Bose–Hubbard model on the fluorite lattice at filling 1/4

Each site of the infinite fluorite lattice (fcc A sites, bonded to B sites in all the tetrahedral holes) holds any number of bosons, n = b†b. An A site (1/3 of all) has 8 neighbours, and a B site has 4 neighbours.
H = −Σ_⟨ij⟩ K_ij + Σ u_i, with K_ij = b_i†b_j + h.c. and u = 4n(n − 1).
Bound e, the lowest energy per site at mean density ⟨n⟩ = 1/4.

Bounds and percentage ranges are rounded outwards (lower ends down, upper ends up). Gaps and other percentages come from the printed numbers.

Anderson's bound writes H as a sum of overlapping cluster Hamiltonians h, each at least its lowest level. A chemical potential handles the density: replacing u by v = u + 5.66n shifts e by 1.415. Each h conserves N = Σ n, so small N can be diagonalized (levels at or near the minimum are rounded down, to certified floors). For the tail of large N, h is bounded by a sum of one-site floors, since ±K_ij ≤ n_i + n_j.
A bond, from A to B, has h = −K₁₂ + (1/8)v₁ + ¼v₂. On |0, 2⟩, |1, 1⟩, |2, 0⟩ it is [4.83, −√2, 0; −√2, 2.1225, −√2; 0, −√2, 2.415]. For N = 0…2 the lowest levels are 0, 0.0005, 0.569. For whole n the floor is 0.5n² − 0.7925n ≥ 0.6n − 0.8925 on A and n² − 0.585n ≥ 0.6n − 0.185 on B, so h ≥ 0.6N − 1.0775, which is at least 0.1225 from N = 2 on. So e ≥ −1.415 + 8/3 × 0 ≥ −1.415.

For the star of bonds around an A site, let h be u + 4.84n at the centre, plus the mean of 2u + 9.68n − 8K over its 8 neighbours. For N = 0…5 the lowest levels are 0, −0.336, −0.3369, −0.094, 0.359, 1.007, and none is below 1.850 from there to N = 9. For whole n the floor is 4n² − 7.16n ≥ 2.1n − 5.26 on the centre and n² − 0.79n ≥ 2.1n − 1.89 on each of 8 tips, so h ≥ 2.1N − 20.38, which is at least 0.62 from N = 10 on. The stars add up to H with u replaced by u + 4.84n, so e ≥ −1.21 + 1/3 × (−0.3369) ≥ −1.323.

Trial states bound e from above. The best Gutzwiller product of one-site states that was found has probabilities P(0), P(1), … ≈ 0.675, 0.301, 0.023, 0.001, <0.001, … with |⟨b⟩| = 0.58 on A, and 0.806, 0.187, 0.007, <0.001, … with |⟨b⟩| = 0.44 on B. From its unrounded amplitudes, on-site energy 0.103 and hopping −1.348 give e ≤ −1.245. Products of clusters of 2 and 1 sites, holding 1/8 of the bonds, give −1.246. Those of 4 sites, holding 5/16 of the bonds, give −1.248.

In the table, a cluster's bonds first have equal weights within a class, each with its share of its ends. Then each u, n and bond gets its own weight. The chemical potential is optimized for every entry. Sectors up to the listed N (lower for a row's smaller clusters) are certified one by one, on symmetric states, which hold the lowest level by Perron–Frobenius. A double star is a bond and every bond that touches it. 'With all neighbours' adds every adjacent site, and all bonds among them. An asterisk means that the tail's floor is reached, so a higher N could do better. Gaps from the reweighted bounds to −1.248 are relative to T = 1.35, the size of the hopping energy in the cluster product.
clusters | sites | N ≤ | states in the largest sector | e ≥ (equal) | e ≥ (reweighted) | gap | seconds
bonds | 2 | 24 | 25 | −1.415 | −1.415 | 12% | 0.2
4-rings | 4 | 5 | 20 | −1.382 | −1.382 | 9.9% | 0.06
two 4-rings on one bond | 6 | 7 | 416 | −1.334 | −1.332 | 6.2% | 0.4
stars | 9, 5 | 9 | 96 | −1.326 | −1.323 | 5.6% | 0.3
double stars | 12 | 18 | 59669 | −1.308 | −1.302 | 4.0% | 28
bonds with all neighbours | 12 | 14 | 138359 | −1.306 | −1.301* | 3.9% | 49

For the bonds with all neighbours, leaving the weights of n, of u or of the bonds unoptimized gives −1.304, −1.303 or −1.305. With all weights free, also making equivalent sites agree on every P(n) up to n = 4 adds nothing visible. Thus −1.301 ≤ e ≤ −1.248, and the Gutzwiller bound is too high by 0.22% to 4.2% of T.

With the hopping scaled by s, using reweighted stars:
s | e ≥ | Gutzwiller e ≤ | its largest |⟨b⟩|
1/4 | −0.311 | −0.277 | 0.52
1/2 | −0.640 | −0.586 | 0.55
3/4 | −0.979 | −0.911 | 0.57
5/4 | −1.669 | −1.584 | 0.58
3/2 | −2.018 | −1.926 | 0.59
2 | −2.717 | −2.618 | 0.59
As e is concave in s, the true hopping energy at s = 1 is at least (−2.717 + 1.248)/1 = −1.469 and at most (−1.248 + 0.311)/0.75 < −1.249.